Two equal rooms joined by two doors

The hard box 0 < x < 10, 0 < y < 8 has a thin hard wall at x = 5, open for 1 < y < 3 and 4 < y < 7. Bound the lowest levels of the continuum −∇².

Bounds, including those on the lowest level's shift, are rounded outwards (lower ones down, upper ones up). Gaps and the shift come from the printed numbers.

Without the wall, the first levels are 41π²/1600 = 0.2529 and 89π²/1600 = 0.5490. With the doors shut, the first is 89π²/1600 = 0.5490. At energy E, the mode sin qy with q = mπ/8 has κ = √(q² − E), and with unit value at the wall and zero at both ends, its slope drops there by D = 2κ coth 5κ.

Weinstein's method lowers the levels by relaxing ψ = 0 on the wall to the single condition ∫gψ dy = 0. Take g = 1 on (0, 0.75), 5 on (0.75, 1), 9 on (3, 3.25), 5 on (3.25, 3.75), 12 on (3.75, 4), 8 on (7, 7.25) and 1 on (7.25, 8), so that G = ∫g sin qy dy = [1 + 4 cos(3q/4) − 5 cos(q) + 9 cos(3q) − 4 cos(13q/4) + 7 cos(15q/4) − 12 cos(4q) + 8 cos(7q) − 7 cos(29q/4) − cos(8q)]/q. At E = 0.414:

m | κ | D | G | G²/D ≤
1 | 0.5097i | −1.512 | 8.8746 | −52.08
2 | 0.45039 | 0.9209 | 2.194 | 5.23
3 | 0.9869 | 1.974 | −2.760 | 3.86
4 | 1.433 | 2.866 | −5.228 | 9.54
5 | 1.855 | 3.710 | 7.989 | 17.21
6 | 2.2666 | 4.533 | 4.341 | 4.16
7 | 2.6725 | 5.345 | 1.625 | 0.50
8 | 3.075 | 6.150 | −4.488 | 3.28
9 | 3.475 | 6.950 | 1.242 | 0.23
10 | 3.874 | 7.748 | 2.896 | 1.09

The later terms add at most 6.58, for a total of at most −0.4. A negative total means that the constraint removes the one level below E, so λ₁ ≥ 0.414. From above, let ψ solve −∇²ψ = Eψ in each room. Across the doors it is piecewise linear, with 0 at the ends and 2 at 1.5, 3 at 2, 3 at 2.5, 5 at 4.5, 6 at 5.5 and 4 at 6.5. Its transform is F = [−4 sin(q) + 2 sin(3q/2) + 2 sin(2q) + 6 sin(5q/2) − 6 sin(3q) − 10 sin(4q) + 9 sin(9q/2) + 3 sin(11q/2) + 6 sin(13q/2) − 8 sin(7q)]/q². At E = 0.431:

m | κ | D | F | F²D ≤
1 | 0.526106i | −1.87642 | 13.18693 | −326.3
2 | 0.4311 | 0.8857 | −6.1315 | 33.3
3 | 0.9782 | 1.957 | 3.417 | 22.9
4 | 1.427 | 2.854 | 4.626 | 61.1
5 | 1.8505 | 3.701 | −5.829 | 125.8
6 | 2.263 | 4.526 | −2.044 | 19.0
7 | 2.6693 | 5.339 | −0.656 | 2.3
8 | 3.072 | 6.144 | 1.621 | 16.2
9 | 3.473 | 6.946 | −0.149 | 0.2
10 | 3.8717 | 7.743 | −0.293 | 0.7

The later terms add at most 41.7, for a total of at most −3.1. This has the sign of ∫|∇ψ|² − Eψ², so λ₁ ≤ 0.431. With several functions of each kind the sums become matrices, whose negative eigenvalues count the levels. The first row below starts afresh, with a constant g on each piece of wall and a single hat function in each door, and later rows subdivide these, most finely near the wall's tips. Levels that the first row already fixes to within 0.05% are left out.

functions g, ψ | λ₁ | λ₃ | λ₅ | λ₁'s gap/shift | time
3, 2 | 0.405 to 0.453 | 0.793 to 0.871 | 1.245 to 1.345 | 37% | 0.1 s
10, 10 | 0.414 to 0.426 | 0.825 to 0.840 | 1.266 to 1.289 | 9.3% | 0.2 s
20, 20 | 0.4182 to 0.4210 | 0.8306 to 0.8343 | 1.273 to 1.280 | 2.2% | 0.4 s
44, 42 | 0.41939 to 0.41962 | 0.8321 to 0.8325 | 1.276 to 1.277 | 0.18% | 0.8 s

The shift of λ₁ from the shut room is 0.1293 to 0.1297, and the table divides by the first. This shift is also the splitting from the lowest odd state, since that ignores the doors.